Bounds on the lowest ²Σ⁺ and ⁴Σ⁺ levels of LiH₃³⁺ (line, R = 0.8 bohr)

Three electrons move in the continuum around fixed nuclei: H(1), Li, H(2) and H(3) lie on a line in that order, with spacing R, where R = 0.8. In atomic units Ĥ = h₁ + h₂ + h₃ + 1/r₁₂ + 1/r₁₃ + 1/r₂₃, with h = −∇²/2 − 1/r_H(1) − 3/r_Li − 1/r_H(2) − 1/r_H(3). Energies omit the nuclear repulsion, 1/0.8 + 2·3/0.8 + 1/1.6 + 3/1.6 + 1/2.4 ≈ 11.667. The point group is C∞v, of whose rotations about the z axis only multiples of 45° are used to sort the states. In each of the sectors ²Σ⁺ (totally symmetric) and ⁴Σ⁺, the levels are E₀ ≤ E₁ ≤ …, with each multiplet counted once. Enclose E₀.

Bounds are rounded outwards (lower ones and ρ down, upper ones up). Percentage gaps come from the printed numbers.

The simplest bound unites the centres. With the hydrogen-like g_A = −∇²/2 − 6/r_A, h = (1/6)g_H(1) + (1/2)g_Li + (1/6)g_H(2) + (1/6)g_H(3), so dropping the repulsion and filling each g's shells gives at least −40.5 for doublets (1s² 2s) and −27 for quartets (1s 2s 2p). The states of h below −0.87 are counted by the eigenvalues above 1 of its Birman–Schwinger kernel. Expanding that in 2024 Sturmians, with a bound on the rest, shows that eigenvalue number 31 is at most 0.955, so there are only 30: 10×σ + 6×π + 3×δ + φ. Gaussian orbitals |i⟩ approximate those, and 3×σ + 2×π more allow for correlation. Bounds on their residuals prove h ≥ Σ eᵢ|i⟩⟨i| − 0.87(1 − P), where P projects on all 37. These are the main ones used below, with their radius about the centre of charge, their mean inverse distance from each kind of centre (which shows where they sit) and their e:

orbital | √⟨r²⟩ | ⟨1/r_H(1)⟩ | ⟨1/r_Li⟩ | ⟨1/r_H(2)⟩ | ⟨1/r_H(3)⟩ | e
1σ | 0.607 | 1.23 | 3.04 | 1.30 | 0.65 | −7.611
2σ | 1.12 | 0.93 | 1.08 | 1.58 | 1.16 | −4.239
1π | 1.29 | 0.77 | 1.02 | 0.86 | 0.60 | −3.160
3σ | 1.55 | 1.18 | 1.11 | 0.74 | 0.68 | −3.155
4σ | 1.8 | 0.66 | 0.74 | 0.71 | 0.87 | −2.282
5σ | 2.3 | 0.52 | 0.61 | 0.79 | 0.61 | −1.945
1δ | 2.2 | 0.49 | 0.55 | 0.53 | 0.45 | −1.729
6σ | 3.1 | 0.54 | 0.54 | 0.39 | 0.33 | −1.531
1φ | 3.4 | 0.33 | 0.34 | 0.34 | 0.31 | −1.057

Without repulsion a configuration has its bare energy, the sum of its e. Bazley's projection restores part of the repulsion: by Cauchy–Schwarz, 1/r₁₂ is at least the operator that is (Q r₁₂ Q)⁻¹ on a set Q of orbital pairs and 0 elsewhere. One use of it is to split Ĥ into pairs, as half the sum of hᵢ + hⱼ + 2/rᵢⱼ. Each term is then above −10.248 (³Σ⁺) as a triplet and −12.097 (¹Σ⁺) as a singlet. That gives (3/4)(−10.248 − 12.097) ≥ −16.759 for doublets, which have on average 3/2 pairs of each kind, and (3/2)(−10.248) ≥ −15.372 for quartets, whose three pairs are all triplets. With the three projected repulsions kept together, a state with an electron outside P is only known to lie above the other two electrons' bound plus that electron's −0.87. That is a ceiling on the bounds, at −13.582 − 0.87 = −14.452 for doublets and −11.022 − 0.87 = −11.892 for quartets. With all pairs in Q, the sectors with the lowest bounds are:

sector | lowest configuration | bare | configurations | E₀ ≥
²Σ⁺ | (1σ)² 2σ | −7.611 − 7.611 − 4.239 = −19.461 | 1933 | −16.151
²Π | (1σ)² 1π | −7.611 − 7.611 − 3.160 = −18.382 | 2816 | −15.178
²Δ | (1σ)² 1δ | −7.611 − 7.611 − 1.729 = −16.951 | 2081 | ceiling
²Φ | (1σ)² 1φ | −7.611 − 7.611 − 1.057 = −16.279 | 1402 | ceiling
⁴Σ⁺ | 1σ 2σ 3σ | −7.611 − 4.239 − 3.155 = −15.005 | 797 | −12.925
⁴Π | 1σ 2σ 1π | −7.611 − 4.239 − 3.160 = −15.010 | 1313 | −12.764
⁴Σ⁻ | 1σ (1π)² | −7.611 − 3.160 − 3.160 = −13.931 | 667 | ceiling
⁴Δ | 1σ 2σ 1δ | −7.611 − 4.239 − 1.729 = −13.579 | 955 | ceiling
⁴Φ | 1σ 2σ 1φ | −7.611 − 4.239 − 1.057 = −12.907 | 634 | ceiling

The next bare energies in ²Σ⁺ are (1σ)² 3σ at −18.377, (1σ)² 4σ at −17.504 and (1σ)² 5σ at −17.167. The next bare energies in ⁴Σ⁺ are 1σ 2σ 4σ at −14.132, 1σ 2σ 5σ at −13.795 and 1σ 2σ 6σ at −13.381. With Q limited to pairs of the lowest orbitals (56 s in all), the ceiling and the first two levels' bounds are:

orbitals | ²Σ⁺ ceiling | E₀ ≥ | E₁ ≥ | ⁴Σ⁺ ceiling | E₀ ≥ | E₁ ≥
2 | −14.662 | −16.948 | −16.452 | −11.966 | −14.252 | −13.379
4 | −14.653 | −16.939 | −16.443 | −11.966 | −14.252 | −13.379
5 | −14.607 | −16.390 | −16.020 | −11.946 | −13.359 | −13.059
8 | −14.597 | −16.365 | −15.673 | −11.938 | −13.048 | −13.014
13 | −14.589 | −16.334 | −15.459 | −11.924 | −13.018 | −12.586
18 | −14.576 | −16.317 | −15.431 | −11.919 | −12.997 | −12.249
30 | −14.568 | −16.303 | −15.416 | −11.915 | −12.987 | −12.244
32 | −14.554 | −16.263 | −15.391 | −11.902 | −12.959 | −12.214
37 | −14.452 | −16.151 | −15.253 | −11.892 | −12.925 | −12.198

For a normalized ψ of K symmetrized correlated Gaussians, λ = ⟨Ĥ⟩ is an upper bound and r = (Ĥ − λ)ψ is the residual. If λ < ρ ≤ E₁, then (Ĥ − E₀)(Ĥ − ρ) ≥ 0, which gives Temple's E₀ ≥ λ − ‖r‖²/(ρ − λ). Even with half its kinetic energy, h is certified to stay above −12.8. So with T the electrons' kinetic energy and any s > 0, Ĥ + c ≥ (T + s)/2 for c = 38.4 + s/2. Dividing the product by Ĥ + c discounts the residual's short wavelengths, and gives the weighted bound E₀ ≥ λ − μ(ρ + c)/(ρ − λ) for a certified μ ≥ 2⟨r|(T + s)⁻¹|r⟩. Both norms are rounded up far enough to cover the rounding of λ.

²Σ⁺ has ρ = −15.253, s = 10 and c = 43.4:

K | λ | ‖r‖² | μ | Temple's bound | weighted bound | seconds
4 | −15.676 | 28.6 | 0.297 | −83.3 | −35.439 | 0.2
8 | −15.808 | 28.4 | 0.235 | −67.0 | −27.727 | 0.5
16 | −15.901 | 16.9 | 0.105 | −42.0 | −20.462 | 1.0
32 | −15.947 | 14.3 | 0.0422 | −36.6 | −17.659 | 3.0
64 | −15.964 | 7.52 | 0.0144 | −26.6 | −16.535 | 11
128 | −15.970 | 4.38 | 0.00388 | −22.08 | −16.123 | 44
256 | −15.9717 | 1.99 | 0.000793 | −18.75 | −16.0028 | 170

In the last row ρ − λ = 0.7187, so the weighted bound subtracts 0.000793·28.147/0.7187 ≤ 0.0311.

⁴Σ⁺ has ρ = −12.198, s = 10 and c = 43.4:

K | λ | ‖r‖² | μ | Temple's bound | weighted bound | seconds
4 | −12.537 | 21.3 | 0.301 | −75.4 | −40.242 | 0.2
8 | −12.699 | 21.5 | 0.221 | −55.7 | −26.463 | 0.4
16 | −12.814 | 14.4 | 0.0990 | −36.2 | −17.829 | 1.0
32 | −12.860 | 9.94 | 0.0395 | −27.9 | −14.722 | 2.8
64 | −12.876 | 5.11 | 0.0117 | −20.42 | −13.415 | 11
128 | −12.881 | 2.96 | 0.00303 | −17.22 | −13.020 | 46
256 | −12.8825 | 1.70 | 0.000628 | −15.37 | −12.9112 | 180

In the last row ρ − λ = 0.6845, so the weighted bound subtracts 0.000628·31.202/0.6845 ≤ 0.0287.

Here are the lower bounds together. In brackets is each one's gap to the best upper bound, relative to the ionization energy (the ion's ground energy, from a separate trial function, less this level's upper bound: −13.445 + 15.971 = 2.526 for ²Σ⁺) and the mean electron repulsion (1.984 for ⁴Σ⁺).

method | ²Σ⁺ | ⁴Σ⁺
united centres | −40.5 (971%) | −27 (712%)
bare | −19.461 (138%) | −15.005 (107%)
pairs | −16.759 (31%) | −15.372 (125%)
Bazley, 37 orbitals | −16.151 (7.1%) | −12.925 (2.1%)
Temple | −18.75 (110%) | −15.37 (125%)
weighted | −16.0028 (1.2%) | −12.9112 (1.4%)
E₀ ∈ | [−16.0028, −15.9717] | [−12.9112, −12.8825]

⁴Σ⁺ − ²Σ⁺ is in [3.0605, 3.1203], and the first row whose bound on ⁴Σ⁺ proves that order is "bare". Adding at least 11.666 for the centres puts ²Σ⁺ above −4.337, at least 3.385 above separated ground-state Li⁺ + H + H⁺ + H⁺ (at most −(3 − 5/16)² − 1/2 ≤ −7.722, by a screened 1s² trial function). Adding at least 11.666 for the centres puts ⁴Σ⁺ above −1.246, at least 4.254 above separated ground-state Li²⁺ + H + H + H⁺ (−9/2 − 1/2 − 1/2 = −5.5). The lowest doublet is ²Σ⁺, as the same methods give ²Π ≥ −15.178 and at least −14.452 in every other sector. The lowest quartet is ⁴Σ⁺, as the same methods give ⁴Π ≥ −12.764 and at least −11.892 in every other sector. The last trial functions have these means, which are not bounds (Σ runs over the electrons or their pairs, and equivalent centres are averaged):

state | kinetic energy | r₁₂ | Σ1/rᵢⱼ | Σ1/r_H(1) | Σ1/r_Li | Σ1/r_H(2) | Σ1/r_H(3)
²Σ⁺ | 9.660 | 1.31 | 3.171 | 3.201 | 6.372 | 3.876 | 2.609
⁴Σ⁺ | 8.742 | 1.86 | 1.984 | 3.101 | 4.888 | 3.362 | 2.481